Counting the bound states of the well 1/(1 + r)¹⁰

In the continuum in three dimensions, H = −∇² + V(r) (ħ = 1, mass ½), with V(r) = −12000/(1 + r)¹⁰. For E = 0, −1000 and −3000, limit the number N(ℓ) of levels below E with angular momentum ℓ, and the total Σ(2ℓ + 1)N(ℓ).

Limits and their constants are rounded outwards to the digits shown (lower ones down, upper ones up), before being turned into whole counts. The tables' limits and the percentages come from the printed numbers.

In t = ln r, N(ℓ) counts the levels of −d²/dt² − q below −λ², where λ = ℓ + ½ and q = r²(E − V). At E = 0, q = 12000r²/(1 + r)¹⁰, which peaks at r ≈ 0.25. As q ≤ 80.54 ≤ 9.5², only ℓ ≤ 8 can count (Hardy). Each nodal interval needs its own share of ∫q₊^p dt, where q₊ = max(q, 0) (Bargmann for p = 1, otherwise Glaser–Martin–Grosse–Thirring):
∫q₊ dt = 500/3 ≈ 166.67, times 1/2, gives N ≤ 83.34/λ
∫q₊² dt = 3000000/323 ≈ 9287.9, times 3/16, gives N ≤ 1742/λ³
∫q₊⁴ dt ≈ 4.2130×10⁷, times 945/8192, gives N ≤ 4860000/λ⁷
∫√q₊ dt = 5√30 ≈ 27.386, times 2/π, gives N ≤ 17.44, as V is monotonic (Calogero–Cohn)
Solvable wells in t, with y ∝ r^b, give both limits. Pöschl and Teller's c + Ay/(1 + y)² has ⌈(√(A + b²/4) − 2√(λ² − c))/b − ½⌉ levels. A negative count means none. Interval arithmetic proves:
(a) Aimed at ℓ = 6, y = (r/0.24)^(3/2) allows q ≥ −40.33 + 480y/(1 + y)², so N ≥ ⌈14.114 − 4√(λ² + 40.33)/3⌉.
(b) Aimed at ℓ = 0, y = (r/0.21)² allows q ≥ −3.07 + 312y/(1 + y)², so N ≥ ⌈8.345 − √(λ² + 3.07)⌉.
(c) Aimed at ℓ = 6, y = (r/0.24)² allows q ≤ 9.07 + 296y/(1 + y)², so N ≤ ⌈8.117 − √(λ² − 9.07)⌉ for λ² > 9.07.
(d) Aimed at ℓ = 0, y = (r/0.2)² allows q ≤ 0.02 + 440y/(1 + y)², so N ≤ ⌈10.000 − √(λ² − 0.02)⌉.
The table has the three integral limits that depend on λ, which are to be rounded down, and the lettered ones, which are to be rounded up. Then come the range that all the limits prove, Calogero and Cohn's included, and the true N from a validated node count.
ℓ | p=1 | p=2 | p=4 | (a) | (b) | (c) | (d) | proved | N
0 | 166.7 | 14000 | 623000000 | 5.62 | 6.52 | none | 9.53 | 7–10 | 8
1 | 55.6 | 517 | 285000 | 5.41 | 6.03 | none | 8.51 | 7–9 | 8
2 | 33.4 | 112 | 7970 | 5.01 | 5.29 | none | 7.51 | 6–8 | 7
3 | 23.9 | 40.7 | 756 | 4.44 | 4.43 | 6.34 | 6.51 | 5–7 | 6
4 | 18.6 | 19.2 | 131 | 3.73 | 3.51 | 4.78 | 5.51 | 4–5 | 5
5 | 15.2 | 10.5 | 31.93 | 2.91 | 2.57 | 3.52 | 4.51 | 3–4 | 4
6 | 12.9 | 6.35 | 9.92 | 1.99 | 1.61 | 2.36 | 3.51 | 2–3 | 3
7 | 11.2 | 4.13 | 3.65 | 1.01 | 0.64 | 1.25 | 2.51 | 2 | 2
8 | 9.81 | 2.84 | 1.52 | −0.04 | −0.34 | 0.17 | 1.51 | 0–1 | 1
The total, 284, is bracketed by 7 + 21 + 30 + 35 + 36 + 33 + 26 + 30 = 218 and 10 + 27 + 40 + 49 + 45 + 44 + 39 + 30 + 17 = 301. For ℓ ≤ 8, Bargmann alone allows 1458, and all the integrals 675. Numerically, as λ rises from ½, N drops at λ ≈ 1.5970, 2.7130, 3.7654, 4.7736, 5.7486, 6.6974, 7.6247 and 8.5340. These have Σλ ≈ 41.4537 and Σλ³ ≈ 1741.38, which are 50% and 99.96% of their Lieb–Thirring limits, 83.34 and 1742.

At E = −1000, q = 1000r²(12/(1 + r)¹⁰ − 1), which peaks at r ≈ 0.15 and vanishes at 0.282. As q ≤ 44.25 ≤ 7.5², only ℓ ≤ 6 can count. The integrals are about 63.865, 1973.7, 2724700 and 14.092, so N ≤ 31.94/λ, 370.1/λ³, 314400/λ⁷ and 8.98.
Morse's c + A(2y − y²) has ⌈(√A − √(λ² − c))/|b| − ½⌉ levels.
(a) Aimed at ℓ = 4, y = r/0.15 allows q ≥ −21.68 + 65(2y − y²), so N ≥ ⌈7.562 − √(λ² + 21.68)⌉.
(b) Aimed at ℓ = 0, y = (r/0.16)^(5/4) allows q ≥ −3.29 + 45(2y − y²), so N ≥ ⌈4.866 − 4√(λ² + 3.29)/5⌉.
(c) Aimed at ℓ = 4, y = (r/0.14)³ allows q ≤ 10.88 + 144y/(1 + y)², so N ≤ ⌈3.532 − 2√(λ² − 10.88)/3⌉ for λ² > 10.88.
(d) Aimed at ℓ = 0, y = (r/0.14)² allows q ≤ 0.09 + 180y/(1 + y)², so N ≤ ⌈6.227 − √(λ² − 0.09)⌉.
ℓ | p=1 | p=2 | p=4 | (a) | (b) | (c) | (d) | proved | N
0 | 63.9 | 2970 | 40300000 | 2.87 | 3.36 | none | 5.83 | 4–6 | 4
1 | 21.3 | 110 | 18500 | 2.67 | 2.98 | none | 4.76 | 3–5 | 4
2 | 12.8 | 23.7 | 516 | 2.27 | 2.39 | none | 3.75 | 3–4 | 3
3 | 9.13 | 8.64 | 48.9 | 1.73 | 1.71 | 2.76 | 2.74 | 2–3 | 2
4 | 7.10 | 4.07 | 8.42 | 1.08 | 0.98 | 1.50 | 1.74 | 2 | 2
5 | 5.81 | 2.23 | 2.07 | 0.35 | 0.23 | 0.60 | 0.74 | 1 | 1
6 | 4.92 | 1.35 | 0.65 | −0.44 | −0.54 | −0.20 | −0.26 | 0 | 0
The total, 74, is bracketed by 4 + 9 + 15 + 14 + 18 + 11 = 71 and 6 + 15 + 20 + 21 + 18 + 11 = 91.

At E = −3000, q = 3000r²(4/(1 + r)¹⁰ − 1), which peaks at r ≈ 0.090 and vanishes at 0.149. As q ≤ 16.76 ≤ 4.5², only ℓ ≤ 3 can count. The integrals are about 21.584, 248.801, 48806 and 7.9061, so N ≤ 10.80/λ, 46.66/λ³, 5631/λ⁷ and 5.04.
(a) Aimed at ℓ = 2, y = (r/0.09)^(5/4) allows q ≥ −5.47 + 22(2y − y²), so N ≥ ⌈3.252 − 4√(λ² + 5.47)/5⌉.
(b) Aimed at ℓ = 0, y = (r/0.09)^(3/2) allows q ≥ −0.65 + 17(2y − y²), so N ≥ ⌈2.248 − 2√(λ² + 0.65)/3⌉.
(c) Aimed at ℓ = 2, y = (r/0.08)³ allows q ≤ 2.3 + 64y/(1 + y)², so N ≤ ⌈2.214 − 2√(λ² − 2.3)/3⌉ for λ² > 2.3.
(d) Aimed at ℓ = 0, y = (r/0.069)^(5/2) allows q ≤ 0.14 + 84y/(1 + y)², so N ≤ ⌈3.200 − 4√(λ² − 0.14)/5⌉.
ℓ | p=1 | p=2 | p=4 | (a) | (b) | (c) | (d) | proved | N
0 | 21.6 | 374 | 721000 | 1.33 | 1.61 | none | 2.94 | 2–3 | 2
1 | 7.20 | 13.9 | 330 | 1.02 | 1.11 | none | 2.04 | 2–3 | 2
2 | 4.32 | 2.99 | 9.23 | 0.51 | 0.49 | 0.89 | 1.23 | 1 | 1
3 | 3.09 | 1.09 | 0.88 | −0.12 | −0.15 | 0.12 | 0.42 | 0 | 0
The total, 13, is bracketed by 2 + 6 + 5 = 13 and 3 + 9 + 5 = 17.